Error bounds on the double occupancy of B6 in 2-borylpyrrole

2-Borylpyrrole, C₄H₆BN, is the planar ring NH–C(BH₂)–CH–CH–CH, numbered 1 to 5 in that order, with B6 on C2. The ring atoms lie on a circle in the yz plane, with z pointing from its centre to N1 and numbers increasing from +z towards +y, and outside bonds are radial (120° angles within substituents). It has N1–C2 = 1.39, C2–C3 = 1.41, C3–C4 = 1.41, C4–C5 = 1.40, C5–N1 = 1.35, C2–B6 = 1.51, N–H = 1.01, B–H = 1.19 and C–H = 1.09 Å. Ĥ is the Coulomb Hamiltonian of 6 π electrons (36 more are frozen) in 6 orbitals: π₁² π₂² π₃² of Hartree–Fock (RHF) in cc-pVDZ, and the 3 virtual π combinations closest to the STO-3G space. Its rounded integrals define a finite-basis problem, not the continuum one. Energies are in mEh, with totals counted from E(RHF) = −234.097 Eh. The Fock levels are π₁ −572 (48% on N1), π₂ −355 (35% on C3), π₃ −306 (38% on C2), π₄ 173 (53% on B6), π₅ 328 (34% each on C4 and C5) and π₆ 403 (36% on C2). Percentages are uncertified weights of orbitals on atoms and, below, of vectors in excitations i → a of the RHF determinant (only the largest are listed).

ψ is the lowest of 175 ¹A′ states (in Cs), and A is the double occupancy of B6, n↑n↓ in its atomic π orbital. Operators are projected on these states. Atomic orbitals are the valence STO-3G functions, projected on the active orbitals and Löwdin-orthogonalized. Enclose ⟨A⟩ in ψ from the means E, a and standard deviations σ, Δ of Ĥ, A in trial states φ: Ritz vectors in the Hartree–Fock determinant's Krylov spaces. A sharp floor under the second level may be used. Bounds are rounded outwards. Widths are taken from the printed bounds; other table entries, intermediate steps and diagnostics use unrounded values.

As an exception, ratios quoted in the text come from the printed numbers. Bounds on sin θ are rounded up, and the worst-case cos θ down.

On the ¹A′ states, verified factorizations give A₋ = 0 ≤ A ≤ A₊ = 1. The determinant's Δ² = 0.106² is 22% π₃² → π₄², 21% π₃² → π₄ π₆ and 10% π₃ → π₄, and its σ² = 199² is 9.3% π₃² → π₅², 8.9% π₂² → π₅² and 7.8% π₃² → π₄². The second ¹A′ level (50% π₃ → π₄), rounded down, is β = 211. A verified Cholesky factorization of Ĥ − β plus a rank-one term proves that only ψ lies below it (this step needs the whole matrix, and is not timed below).

Write ψ = φ cos θ + χ sin θ, with χ ⊥ φ. Any admixture of levels above β adds to the spread of φ's energy, so (Temple, Eckart) tan θ ≤ σ/(β − E), which for Krylov 2 is 69.50/(211 + 41.8): at worst, sin θ = 0.266 and cos θ = 0.9639. If B ⪰ 0 has mean b in φ, Cauchy–Schwarz gives ⟨B⟩ ≥ ⟨ψ|B|φ⟩²/b ≥ (b cos θ − Δ sin θ)²/b for a positive bracket (Weinhold). Here a = 0.005 and Δ = 0.06904. For B = A the bracket is 0.005×0.9639 − 0.06904×0.266 = −0.014, which adds nothing to A₋. For B = 1 − A the bracket is 0.995×0.9639 − 0.06904×0.266 = 0.941, so ⟨A⟩ ≤ 1 − 0.941²/0.995 ≈ 0.2.

The same steps for each trial state, with the milliseconds taken to find it, give:
φ | dimension | ms | E | σ | a | Δ | sin θ ≤ | lower | upper
RHF | 1 | <0.1 | 0.0 | 199 | 0.011 | 0.106 | 0.686 | A₋ | 0.58
Krylov 2 | 2 | 0.4 | −41.8 | 69.5 | 0.005 | 0.0690 | 0.266 | A₋ | 0.11
Krylov 4 | 4 | 0.5 | −46.3 | 16.2 | 0.005 | 0.0712 | 0.0628 | A₋ | 0.018
Krylov 6 | 6 | 0.7 | −46.5 | 4.48 | 0.0051 | 0.0711 | 0.0175 | 0.0029 | 0.0079
Krylov 8 | 8 | 0.8 | −46.5 | 1.28 | 0.0050 | 0.0703 | 0.00496 | 0.0042 | 0.0057
Krylov 12 | 12 | 1 | −46.6 | 0.0971 | 0.00498 | 0.0704 | 0.000377 | 0.00492 | 0.00504

The RHF value, 0.011387, is first excluded by Krylov 6, and Krylov 12 proves that correlation in this space lowers ⟨A⟩ by 0.00634 to 0.00647. The width at Krylov 12 is 1.9% of 0.00641, the distance from RHF's 0.01139 to the uncertified true 0.00498.

Diagonalization (uncertified) gives E₀ = −46.55 and ⟨A⟩ = 0.004980, and locates the slack. For some of the trial states, the table compares the bound on sin θ that an exact E₀ would allow with the true value, and then shows what the error χ is made of and how much it changes ⟨A⟩:
φ | E − E₀ | Eckart's √((E − E₀)/(β − E₀)) | true sin θ | χ | unsigned cosine of χ and (A − a)φ | linear term, sin 2θ ⟨χ, Aφ⟩ | ⟨A⟩ − a
Krylov 2 | 4.8 | 0.14 | 0.081 | 78% doubles | 0.0098 | 0.00011 | 0.00019
Krylov 4 | 0.24 | 0.031 | 0.019 | 61% doubles | 0.049 | −0.00013 | −0.00012
Krylov 6 | 0.018 | 0.0085 | 0.0056 | 63% singles | 0.12 | −9.6×10⁻⁵ | −9.5×10⁻⁵
Krylov 8 | 0.0017 | 0.0026 | 0.0018 | 59% singles | 0.036 | 9.2×10⁻⁶ | 9.3×10⁻⁶
Krylov 12 | 1.1×10⁻⁵ | 0.00021 | 0.00016 | 69% singles | 0.058 | −1.3×10⁻⁶ | −1.3×10⁻⁶

At Krylov 4, the bound on sin θ is 3.3 times the truth: it allows for an error only 258 above E₀, while the root-mean-square excitation is 868.

With Krylov 12's sin θ ≤ 0.000377, the same quantity at some other places is bounded too:
place | range | RHF | a | Δ | lower | upper
N1 | [0, 1] | 0.6164 | 0.58101 | 0.493 | 0.58063 | 0.58138
C2 | [0, 1] | 0.3066 | 0.25535 | 0.436 | 0.25501 | 0.25568
C3 | [0, 1] | 0.2389 | 0.18249 | 0.386 | 0.18219 | 0.18278
C4 | [0, 1] | 0.3174 | 0.24970 | 0.433 | 0.24937 | 0.25003
C5 | [0, 1] | 0.2524 | 0.20119 | 0.401 | 0.20089 | 0.20150

This proves the order B6 < C3 < C5 < C4 < C2 < N1, whereas RHF puts C4 above C2.